Casimir inequalities for the spin-(1, ½, ½) Heisenberg diamond chain with bonds between its nodes

Each cell n ∈ ℤ has spins aₙ, bₙ and cₙ of lengths 1, ½ and ½ (ħ = 1), and

H = Σₙ [2 (aₙ·bₙ + aₙ·cₙ + bₙ·aₙ₊₁ + cₙ·aₙ₊₁ + bₙ·cₙ) + aₙ·aₙ₊₁].

Bound the ground-state energy per cell, e, in exact rationals by adding angular momenta.

Bounds and percentage ranges are rounded outwards (lower ends down, upper ends up). The gap and percentages come from the printed bounds.

Averaged over n, let x = ⟨aₙ·bₙ + aₙ·cₙ + bₙ·aₙ₊₁ + cₙ·aₙ₊₁⟩/4, y = ⟨bₙ·cₙ⟩ and z = ⟨aₙ·aₙ₊₁⟩, so that e = 8x + 2y + z. A block here is two groups of spins, with one coupling inside each and one between them. The pairs in a group of total length A add up to [A(A + 1) − Σs(s + 1)]/2, and groups of lengths A ≥ B have a scalar product in [−B(A + 1), AB]. A block's lowest level, averaged over its images under the lattice's symmetries, is a linear inequality on the means, and a linear program combines these.

Single bonds give x ≥ −1, y ≥ −3/4 and z ≥ −2, so e ≥ −8 − 3/2 − 2 = −23/2 = −11.5.

Blocks of three spins:
- With b₁ + c₁ of length 0 or 1, a₁·(b₁ + c₁) + 2 b₁·c₁ is at least 0 − 3/2 = −3/2 or −2 + 1/2 = −3/2, so x + y ≥ −3/4 (the last optimum had −7/4).
- (a₁ + b₁ + a₂)² ≥ 3/4 (spin ½ or more) puts its three pairs' sum at or above (3/4 − 2×2 − 3/4)/2, so 2x + z ≥ −2 (was −4).
- With a₁ + a₂ of length 0, 1 or 2, 4 b₁·(a₁ + a₂) + a₁·a₂ is at least 0 − 2 = −2, −4 − 1 = −5 or −6 + 1 = −5, so 8x + z ≥ −5 (was −10).
Then e = 2(x + y) + (1/3)(2x + z) + (2/3)(8x + z) ≥ −3/2 − 2/3 − 10/3 = −11/2 = −5.5. An optimal point is x = −1/2, y = −1/4, z = −1.

Blocks of four spins:
- With a₁ + c₁ + a₂ of length ½, 3/2 or 5/2, 3 b₁·(a₁ + c₁ + a₂) + a₁·c₁ + a₁·a₂ + c₁·a₂ is at least −9/4 − 2 = −17/4, −15/4 − 1/2 = −17/4 or −21/4 + 2 = −13/4, so 8x + 3y + z ≥ −17/4 (was −23/4).
Then e = (2/3)(8x + 3y + z) + (1/3)(8x + z) ≥ −17/6 − 5/3 = −9/2 = −4.5. An optimal point is x = −1/2, y = 1/4, z = −1. Such blocks of five or six gain nothing in x, y and z alone.

All two-group blocks of up to six among seven consecutive spins (ordered a₁, b₁, c₁, a₂, …), with 9 unknowns, stay at −9/2.

From above, take products of blocks in which two groups at full length are coupled to their least total spin. The projection theorem gives the moments, and a bond between blocks has their product. Periods of 1, 2 and 3 cells were searched.
- Single spins, repeated every cell: point a₁ up and b₁, c₁ down. Then x = −1/2, y = 1/4 and z = 1, so e ≤ −5/2 = −2.5.
- Pairs, repeated every two cells: couple a₁ with b₁ to total spin ½, pointing up, so that ⟨a₁·b₁⟩ = −1, ⟨aᶻ₁⟩ = 2/3 and ⟨bᶻ₁⟩ = −1/6; likewise a₂ with c₁, pointing down; couple b₂ with c₂ to a singlet, so that ⟨b₂·c₂⟩ = −3/4. Then x = (−2×1 + 4×0 + 2×1/9)/8 = −2/9, y = (−1/36 − 3/4)/2 = −7/18 and z = −4/9, so e ≤ −3.
- Up to four spins, repeated every cell: couple c₁ + b₂ (spin 1) with a₂ to a singlet, so that, for example, ⟨c₁·a₂⟩ = −1. Then x = (−2×1 + 2×0)/4 = −1/2, y = 0 and z = 0, so e ≤ −4.

Numerically, weighted clusters of 10 spins certify e ≥ −4.4465 (0.5 s for the best cluster tried), and a matrix-product state of bond dimension 32 certifies e ≤ −4.4381 (0.7 s). The gap between the rational bounds −9/2 and −4 is 0.500, about 11% of |e| ≈ 4.4381. By the numerical bounds, the rational lower bound's own error is 10 to 13% of that gap.

The matrix-product state has x = −0.686, y = 0.250 and z = 0.550 (uncertified). Its excess over −9/2 is the sum of each inequality's slack times its multiplier:

inequality | slack | multiplier | product
8x + 3y + z ≥ −17/4 | 0.062 | 2/3 | 0.041
8x + z ≥ −5 | 0.062 | 1/3 | 0.021

These products, from the rounded means, add up to 0.062.

With coupling J on the z bonds, e = 8x + 2y + Jz. Other blocks then matter too:
- a₁·a₂ ≤ 1×1, so z ≤ 1.
- a₂·(a₁ + a₃) ≥ −1×(2 + 1), so z ≥ −3/2.

J | optimal x, y, z | e ≥
0 to 1 | −3/4, 1/4, 1 | −11/2 + J
1 to 2 | −1/2, 1/4, −1 | −7/2 − J
2 to 8 | −1/4, −1/4, −3/2 | −5/2 − (3/2)J